A spin glass with unequal bonds on the Shastry–Sutherland lattice, repeating every 16 sites

The infinite Shastry–Sutherland lattice has sites (1,−2), (−2,−1), (2,1), (−1,2), repeated with periods (6,0) and (0,6), with metric R² = x² + y². Spins σ = ±1 have H = −Σ J σσ′, with bonds on the pairs at R² = 8 and those at 10. The couplings have periods (12,0) and (0,12). A cell's sites are a (1,−2), b (7,−2), c (−2,−1), d (4,−1), e (2,1), f (8,1), g (−1,2), h (5,2), i (1,4), j (7,4), k (−2,5), l (4,5), m (2,7), n (8,7), o (−1,8), p (5,8). Two letters name a bond, which may cross into the next cell. Unless listed, J = 1.

Sample 1: J = −1 on fh, gk; J = −2 on bn, hl; J = 2 on ad, bc, bp, il, jn; J = −3 on dh, ik; J = 3 on ao, bf, cg, fg, fj, kn, mo, mp.
Sample 2: J = −1 on bd, cf, fj, hl, im, jk, jl; J = 2 on ac, ad, am, ao, co, dp, eg, lm, mo; J = −3 on bc, ko, mp, np; J = 3 on bf, de.
Sample 3: J = −1 on ad, am, bd, bn, cf, fg, gk, il, ko; J = −2 on bc, cg, gi; J = 2 on hj, hl, jn, lm; J = −3 on dh, jk, jl; J = 3 on ae, de, eh, fh, im, mo, mp, no.
Sample 4: J = −1 on fh; J = −2 on ei, gi, kn; J = 2 on eg, eh, fj, lm, mp, np; J = −3 on hj; J = 3 on ac, ad, cg, il.

Bound each sample's ground-state energy per cell, E₀, over all configurations of the infinite lattice.

Per cell, E = −S + 2W, where S is the sum of the strengths |J|, and W is that sum over the broken (positive) terms. A loop with a negative product of J is frustrated: it must break a bond. If such loops are weighted so that those through each term add to at most its strength, their total weight is at most W. Those tried here repeat no letter, and loops must close in the infinite lattice.

Sample 1 has S = 67. Its shortest candidates have 3 terms (bnp, deh, fhj, hjl), and the best weights give W ≥ 3. Breaking de, hj, np in every cell would pay for these, but gives adhe no break. Allowing up to 4, 5 terms (10, 26 candidates) gives 6, 8.
The certificate puts weight 1 on bnp, deh, fhj, bnjlp, fgikj, fgknj, iknom, ikoml. So E₀ ≥ −67 + 2·8 = −51.
Setting σ = +1 only on h breaks bn, eh, gk, hj, ik, so W = 8 and E₀ = −51. The shortest loops proved 38% of W. A ground state can break terms with spare strength only at zero density, and here these are ac, ad, ae, am, ao, bc, bd, bf, cf, cg, co, dh, dp, eg, ei, fg, hl, il, kn, mo, mp.

Sample 2 has S = 61. Its shortest candidates have 3 terms (bdp, bnp, cfg, fhj, ilm, jkn, kno, lmp), and the best weights give W ≥ 6. Breaking bp, cf, fh, il, kn, lp in every cell would pay for these, but gives adpm no break. Allowing up to 4, 5 terms (14, 32 candidates) gives 8, 9.
The certificate puts weight 3/2 on adpm; 1 on lmp; 1/2 on bnp, bdp, fhj, ilm, jkn, kno, bcon, bcgf, bdhf, ehli, acfge, cfjkg, jlmpn. So E₀ ≥ −61 + 2·9 = −43.
Setting σ = +1 only on b, f, l, m, o, p, and reversing all spins with each step of (0,12), breaks bp, fg, fh, il, jk, mp, no, so W = 9 and E₀ = −43. The shortest loops proved 67% of W. Strength is spare on ac, ad, ae, am, ao, bc, bf, co, de, dh, eg, eh, ei, gi, gk, hj, hl, ik, im, jl, ko, mo, np.

Sample 3 has S = 69. Its shortest candidates have 3 terms (ade, amo, bdp, bnp, cfg, deh, egi, hjl, ilm, jkn, kno), and the best weights give W ≥ 11. Breaking am, bp, cf, de, eg, hj, il, kn in every cell would pay for these, but gives bcgf no break. Allowing up to 4, 5, 6 terms (21, 33, 73 candidates) gives 13, 13, 14.
The certificate puts weight 5/2 on deh; 3/2 on hjl; 1 on cfg, ilm, jkn; 1/2 on amo, ade, bnp, bdp, egi, acom, acge, fhlj, ikom, jlpn, adpmo, gimok, ehjlmi, ikjnom. So E₀ ≥ −69 + 2·14 = −41.
Setting σ = +1 only on a, b, e, f, g, h, j breaks ac, ao, bp, de, ei, fg, hl, il, jn, ko, so W = 14 and E₀ = −41. The shortest loops proved 79% of W. Strength is spare on ae, bc, bd, bf, bn, cg, co, dh, fh, fj, gi, gk, jk, lm, lp, mp, no.

Sample 4 has S = 59. Its shortest candidates have 3 terms (gik, hjl, jkn, kno), and the best weights give W ≥ 4. Breaking gk, hl, jk, ko in every cell would pay for these, but gives bdhf no break. Allowing up to 4, 5, 6 terms (8, 22, 56 candidates) gives 5, 16/3, 6.
The certificate puts weight 1 on gik, hjl, jkn, kno, bfjhdp, bcfhed. So E₀ ≥ −59 + 2·6 = −47.
Setting σ = −1 only on a, b, c, d, e, g, h, and reversing all spins with each step of (12,0) or (0,12), breaks bc, bf, gk, hl, jk, no, so W = 6 and E₀ = −47. The shortest loops proved 67% of W. Strength is spare on ac, ad, ae, am, ao, bn, cg, co, eg, eh, ei, fg, fj, gi, hj, il, im, lm, lp, mo, mp, np.

All this took 0.3 s, with the cell's loops already listed.